The dipole moment μ_z of nitrous oxide from energy bounds alone

Nitrous oxide, NNO, is linear, in the order N–N′–O along z. It has N–N′ = 1.13 Å and N′–O = 1.18 Å. Ĥ is the Coulomb Hamiltonian of 10 electrons (12 more are frozen) in 9 orbitals: 1π⁴ 7σ² 2π⁴ of Hartree–Fock (RHF) in cc-pVDZ, and the 4 virtual combinations closest to the STO-3G space. Its rounded integrals define a finite-basis problem, not the continuum one. Energies are in mEh, with totals counted from E(RHF) = −183.696 Eh. The Fock levels are 1π −761 (53% on N′), 7σ −693 (84% on N), 2π −485 (57% on O), 3π 208, 8σ 501 (44% on N′) and 9σ 1193 (44% on N′). Percentages are uncertified weights of orbitals on atoms and, below, of vectors in excitations i → a of the RHF determinant (only the largest are listed).

ψ is the lowest of 1386 ¹A₁ states (in C₂v), and A is the dipole moment μ_z, Σqz over all charges q, about the centre of nuclear charge (in D). Operators are projected on these states. Enclose ⟨A⟩ in ψ from the concavity of the lowest energy of Ĥ + λA, using a sharp floor under the second level and these trial states, found anew at each λ in fixed orbitals: configuration interaction truncated by excitation rank. Bounds are rounded outwards. Widths are taken from the printed bounds; other table entries, intermediate steps and diagnostics use unrounded values.

As exceptions, the worked example's bounds on ⟨A⟩, its δ, each λ* and ratios quoted in the text come from the printed numbers. The Ritz bound U is rounded up, and Temple's L down.

Shell by shell, RHF gives −7.042 (frozen electrons) − 4×0.442 (1π) + 2×5.480 (7σ) − 4×0.689 (2π) ≈ −0.6. A's spectrum lies between A₋ = −33.1 and A₊ = 35.1. With ψ as a trial state, the lowest ¹A₁ level of Ĥ + λ(A + 0.6) obeys E₀(λ) ≤ E₀(0) + λ(⟨A⟩ + 0.6). So ⟨A⟩ is enclosed by a Ritz bound U ≥ E₀(0) and Temple's L = E − σ²/(β − E) ≤ E₀(±λ), where E and σ are a trial state's mean energy and spread. β is the second level (at λ = 0, 91% 2π → 3π) rounded down, and is proved by an untimed Cholesky factorization after lifting the lowest state. λ is in mEh per D.

CISDTQ (726 functions) has U = −135.36. At λ = 10, L = −137.238 − 27.758²/(194 + 137.238) ≈ −139.57, so ⟨A⟩ ≥ −0.6 + (−139.57 + 135.36)/10 ≈ −1.1. At λ = −10, L = −143.882 − 40.070²/(156 + 143.882) ≈ −149.24, so ⟨A⟩ ≤ −0.6 + (−135.36 + 149.24)/10 ≈ 0.8.
λ | E | σ | β | L | ⟨A⟩
−50 | −284.59 | 50.4 | −20 | −294.19 | ≤ 2.6
−20 | −163.01 | 46.2 | 124 | −170.46 | ≤ 1.2
−10 | −143.88 | 40.1 | 156 | −149.24 | ≤ 0.8
−5 | −138.31 | 36.6 | 169 | −142.67 | ≤ 0.9
−2 | −136.23 | 34.5 | 175 | −140.05 | ≤ 1.8
0 | −135.36 | 33.1 | 179 | −138.86 | –
2 | −134.92 | 31.8 | 183 | −138.11 | ≥ −2.0
5 | −135.02 | 30.1 | 188 | −137.82 | ≥ −1.1
10 | −137.24 | 27.8 | 194 | −139.57 | ≥ −1.1
20 | −149.16 | 26.9 | 197 | −151.26 | ≥ −1.4
50 | −240.84 | 46.1 | 141 | −246.40 | ≥ −2.9

Summed over excited states, the uncertified curvature −E₀″(0) is χ = 2×3.57²/517 (60% 2π → 3π) + 2×1.26²/724 (45% 2π² → 3π²) + 2×4.14²/815 (32% 7σ → 8σ) + 2×1.21²/1054 (30% 7σ 2π → 3π 8σ) + … ≈ 0.105. If the uncertainty δ = U − L(0) = 3.50 and χ stayed constant, ±λ would give a width of 2δ/λ + χλ, which is least, 1.7, at λ* = √(7.00/0.105) ≈ 8.2. Of the actual 1.9, rounding aside, about 58% comes from curvature, 39% from the errors of L and the rest from the error of U.

For each trial space, trying round λ in a range set by λ*, the excitation gap and A's spread, and with the width in units of 0.345, the distance from RHF's −0.604 to the uncertified true −0.259:
trial | dimension | ms each | δ | λ* | best λ tried | lower | upper | width
RHF | 1 | <0.1 | 1200 | 150 | 50, −20 | A₋ | A₊ | 200
CISD | 68 | 0.8 | 110 | 46 | 50, −100 | −6 | 8 | 41
CISDT | 280 | 5 | 58 | 33 | 50, −20 | −3.5 | 3.3 | 20
CISDTQ | 726 | 58 | 3.5 | 8.2 | ±10 | −1.1 | 0.8 | 5.5
CISDTQ5 | 1128 | 220 | 0.58 | 3.3 | ±5 | −0.65 | 0.11 | 2.2
CISDTQ56 | 1339 | 300 | 0.0053 | 0.32 | ±0.5 | −0.296 | −0.221 | 0.22

From CISDTQ to CISDTQ56, δ shrinks 660-fold and the width 25-fold. The RHF value, −0.6037, is first excluded by CISDTQ56, and that proves that correlation in this space raises ⟨A⟩ by 0.307 to 0.383 D. ⟨A⟩ is negative, as CISDTQ56 is the first to prove, so that the O end is the negative one. Of the uncertified shift, 0.345, changes of occupation (chiefly 1π −0.051, 7σ −0.020, 2π −0.119, 3π +0.170 and 8σ +0.014) supply 0.326. The other 0.019 is off-diagonal, A_pq times the density matrix, with its largest terms from 2π–3π (4×3.63×0.0334 ≈ 0.48), 1π–2π (4×3.81×(−0.0152) ≈ −0.23) and 7σ–8σ (2×2.02×(−0.0524) ≈ −0.21).

Varying N–N′, with new orbitals, CISDTQ56 gives:
N–N′ | RHF value | β − U | δ | λ | lower | upper
1.13 Å | −0.6 | 315 | 0.0053 | ±0.5 | −0.296 | −0.221
1.20 Å | −0.33 | 282 | 0.010 | ±0.5 | −0.061 | 0.038
1.40 Å | 0.47 | 202 | 0.053 | ±1 | 0.41 | 0.66

So ⟨A⟩ rises at each step from 1.13 Å to 1.40 Å, and it has opposite signs at 1.13 Å and 1.40 Å.